Weighted Anderson clusters for a spin-(½, 3/2) Heisenberg strip with two sites and one square per cell

Each cell n ∈ ℤ has spins aₙ and bₙ of lengths ½ and 3/2 (ħ = 1), and

H = Σₙ [aₙ·bₙ + bₙ·aₙ₊₂ + 0.25 aₙ·aₙ₊₁].

Bound the ground-state energy per cell, e, by sharing each coupling among its copies in a finite cluster, equally and then optimally.

Gaps and percentage ranges come from the printed, rounded bounds, and the ranges are rounded outwards (lower ends down, upper ends up).

If the translates of K add up to H, then e is at least K's lowest level. All bounds are verified and rounded outwards. On the consecutive sites b₁, a₂, b₂, a₃ (written b₁…a₃), equal shares give

K = a₂·b₂ + b₁·a₃ + (1/4) a₂·a₃.

For total spin 0, with b₁ + a₂ of length 1 or 2, the matrix is [[39/32, 7√15/32], [7√15/32, −75/32]]. The sectors of K begin at −(9 + 2√249)/16 ≈ −2.535 for total spin 0 (2 multiplets), −2.520 for 1 (4), −2.488 for 2 (4), −0.631 for 3 (3) and 1.5625 for 4 (1). So e ≥ −2.535.

On b₁…b₃, equal shares give

K = (1/2) (a₂·b₂ + a₃·b₃) + b₁·a₃ + (1/4) a₂·a₃.

The lowest sectors of K begin at −1.897 for total spin ½ (8 multiplets), −2.2073 for 3/2 (13), −2.187 for 5/2 (12) and −2.156 for 7/2 (8). So e ≥ −2.208.

The lowest multiplet has ⟨a₂·b₂⟩ = −1.25 and ⟨a₃·b₃⟩ = −0.79. To first order, moving part of a positive coupling to a copy with a higher mean raises the level. Optimizing and rounding gives

K = a₃·b₃ + b₁·a₃ + 0.25 a₂·a₃.

For total spin 9/2, with b₁ + a₂, b₁ + a₂ + b₂ and b₁ + a₂ + b₂ + a₃ of lengths (1, 5/2, 3), (2, 5/2, 3), (2, 7/2, 3) or (2, 7/2, 4), the matrix is [[43/32, −9√7/224, −3√42/56, 0], [−9√7/224, 311/224, −13√6/56, 0], [−3√42/56, −13√6/56, −45/28, √231/16], [0, 0, √231/16, 7/8]]. The lowest sectors of K begin at −(5 + 2√193)/16 ≈ −2.0491 for total spin 3/2, −(5 + 2√193)/16 ≈ −2.0491 for 5/2, −(5 + 2√193)/16 ≈ −2.0491 for 7/2 and −(5 + 2√193)/16 ≈ −2.0491 for 9/2. So e ≥ −2.050. These shares leave b₂ out altogether.

Matrix-product states of bond dimension χ give e ≤ −1.790 (χ = 2), −2.000 (χ = 4), −2.003 (χ = 8), −2.004 (χ = 16) and −2.005 (χ = 32 to 48). For 7 of the 11 clusters tried, picked by their results, the table has the lower bound with equal shares, that level's total spin, and the bound with optimized shares. A gap is the distance to −2.005 as a fraction of |e| ≈ 2.005.

cluster | spins | states | equal shares | total spin | gap | optimized | gap | time
b₁…a₃ | 4 | 64 | −2.535 | 0 | 26% | −2.535 | 26% | 0.02 s
b₁…b₃ | 5 | 256 | −2.208 | 3/2 | 10% | −2.050 | 2.2% | 0.07 s
b₁…a₄ | 6 | 512 | −2.276 | 2 | 14% | −2.047 | 2.1% | 0.1 s
a₁…a₄ | 7 | 1024 | −2.304 | 3/2 | 15% | −2.046 | 2.0% | 0.2 s
a₁…b₄ | 8 | 4096 | −2.171 | 0 | 8.3% | −2.045 | 2.0% | 0.9 s
a₁…a₅ | 9 | 8192 | −2.207 | ½ | 10% | −2.044 | 1.9% | 2 s
b₁…b₅ | 9 | 16384 | −2.087 | 3/2 | 4.1% | −2.030 | 1.2% | 6 s

So −2.030 ≤ e ≤ −2.005. The lower bound comes from the row b₁…b₅, whose shares are listed below. Optimized, b₁…b₃ already beats the −2.087 of nine spins with equal shares. The cluster a₁…a₅, which cuts b₋₁·a₁, b₀·a₂, a₀·a₁ on the left and a₅·b₅, b₄·a₆, a₅·a₆ on the right, leaves an optimized gap of 0.039, which is 1.6 times the 0.025 of b₁…b₅, which cuts a₁·b₁, b₀·a₂, a₁·a₂ on the left and b₄·a₆, b₅·a₇, a₅·a₆ on the right. On a₁…a₄ optimizing gains 0.258. With the rest kept equal, reweighting aₙ·bₙ and bₙ·aₙ₊₂ alone recovers 94% of the unrounded gain; aₙ·aₙ₊₁ alone, under 0.1% (separate gains need not add up).

On b₁…b₅, the rounded shares below, listed from left to right, prove e ≥ −2.030. At the optimum, some state of the lowest level gives all copies of a term one mean. The means are uncertified.

term | copies' means at equal shares | new shares | common mean at the optimum | trial state
aₙ·bₙ | −1.23, −0.88, −0.91, −0.93 | 0.01, 0.52, 0.06, 0.41 | −0.990 | −0.981
bₙ·aₙ₊₂ | −1.08, −1.04, −1.05 | 0.48, 0.07, 0.45 | −0.990 | −0.981
aₙ·aₙ₊₁ | −0.16, −0.18, −0.17 | 0.06, 0.1, 0.09 | −0.197 | −0.170

The classical energy is −1.5625, so fluctuations deepen it by 28.3 to 30.0%. Linear spin-wave theory gives −1.9888, above [−2.030, −2.005].

With coupling J on aₙ·aₙ₊₁, the cluster b₁…b₃ has these rounded best shares. The upper bounds use χ ≤ 16.

J | equal-share bound | shares of aₙ·bₙ | e ≥ | e ≤
0.125 | −2.189 | 0, 1 | −2.024 | −1.984
0.375 | −2.229 | 0, 1 | −2.077 | −2.026
0.5 | −2.252 | 0, 1 | −2.108 | −2.050
0.75 | −2.307 | 0, 1 | −2.175 | −2.102